Planar squeezing of a spin 5: bounds from sums of squares

How closely can a spin have both S_x = 3 and S_y = 0? The mean of (S_x − 3)² + 2 S_y² is that of H + 9. On the 11 states of S = 5, with [S_x, S_y] = iS_z,
H = S_x² + 2 S_y² − 6 S_x.
Bound the lowest eigenvalue E.

Bounds are rounded outwards (lower ones down, upper ones up). Gaps and percentages come from the printed numbers, unless stated otherwise.

A coherent state along the unit vector n has ⟨S_x²⟩ = 22.5 n_x² + 2.5, so ⟨H⟩ = 22.5 n_x² + 45 n_y² − 30 n_x + 7.5. At n = (0.67, 0, √0.5511), E ≤ −2.49. At the unrounded minimum the curvatures of ⟨H⟩/S are 5.000 and 18.00, so harmonic fluctuations would lower its −2.500 by (√18.00 − √5.000)²/4, to −3.507 (uncertified). With m the projection on the unrounded best n, the states m = 4 and 3 lie 11.5 and 21.3 above m = 5, and |⟨5|H|3⟩| ≈ 4.84. Mixing m ≥ 3 gives E ≤ −3.564, m ≥ 1 gives E ≤ −3.851 and m ≥ −3 gives E ≤ −4.436.

Berezin–Lieb. H is an integral over coherent-state projectors, which resolve the identity, of a function found by S_x → 6 n_x and S_x² → 6·6.5 n_x² − 3. So E is at least that function's minimum on the sphere. The function is 39 n_x² + 78 n_y² − 36 n_x − 9. Completing squares, E ≥ −9 − 18²/39 ≥ −17.31.

Real squares. No multiple of the Casimir S_x² + S_y² + S_z² = 30 is needed. Completing each square, E ≥ 0 − 3² ≥ −9.00. Equality would need the sharp values S_x = 3 and S_y = 0, against ΔS_y ΔS_z ≥ |⟨S_x⟩|/2 = 1.5.

Complex squares are positive too, and bring in the commutators:
A = 1.01 S_x − 2.93, A†A = 1.0201 S_x² − 5.9186 S_x + 8.5849,
B = 0.01 S_z − 0.14 iS_y, B†B = 0.0196 S_y² + 0.0001 S_z² − 0.0014 S_x.
With 0.01 times the Casimir,
H + 0.3 = 1.01 S_x² + 2.01 S_y² + 0.01 S_z² − 6 S_x = A†A/1.01 + B†B/0.01 + r S_y² − 2.93²/1.01,
where r = 2.01 − 0.14²/0.01 ≈ 0.050 > 0. So E ≥ −0.3 − 2.93²/1.01 ≥ −8.80.

Diagonalization gives E ≤ −4.78188, which is about 2.28 below the best coherent state's −2.500. Gaps are shares of that 2.28. The ground state's unrounded moments give ⟨A†A/1.01⟩ ≈ 3.2, ⟨B†B/0.01⟩ ≈ 0.74 and ⟨r S_y²⟩ ≈ 0.030. The harmonic estimate is too high by 56%. The best sums of squares of polynomials of degree d in the spin give these bounds, beside the (uncertified) moments of their dual solutions. Each row has its own certificate, which isn't printed, so d = 1 can beat the rounded squares above.
d | operators | E ≥ | gap | ⟨S_x²⟩ | ⟨S_y²⟩ | ⟨S_z²⟩ | ⟨S_x⟩ | time
1 | 4 | −8.79438 | 176% | 8.44 | 0.10 | 21.46 | 2.91 | 20 ms
2 | 9 | −4.81272 | 1.4% | 17.30 | 0.60 | 12.10 | 3.89 | 80 ms
3 | 16 | −4.78201 | 0.0057% | 17.51 | 0.60 | 11.89 | 3.92 | 0.2 s
exact | – | −4.78189 | – | 17.51 | 0.60 | 11.89 | 3.92 | –

For other spins, with the linear terms multiplied by S/5, the energy, that scale and each method's gap are below. The row S = 5 uses the figures above, and the others unrounded ones.
S | E ≤ | scale | Berezin–Lieb | real squares | d = 1 | d = 2
5/2 | −0.34 | 1.28 | 536% | 149% | 137% | 0.11%
5 | −4.78 | 2.28 | 549% | 185% | 176% | 1.4%
10 | −25.84 | 2.95 | 849% | 344% | 336% | 13%
20 | −121.91 | 4.22 | 1190% | 523% | 517% | 20%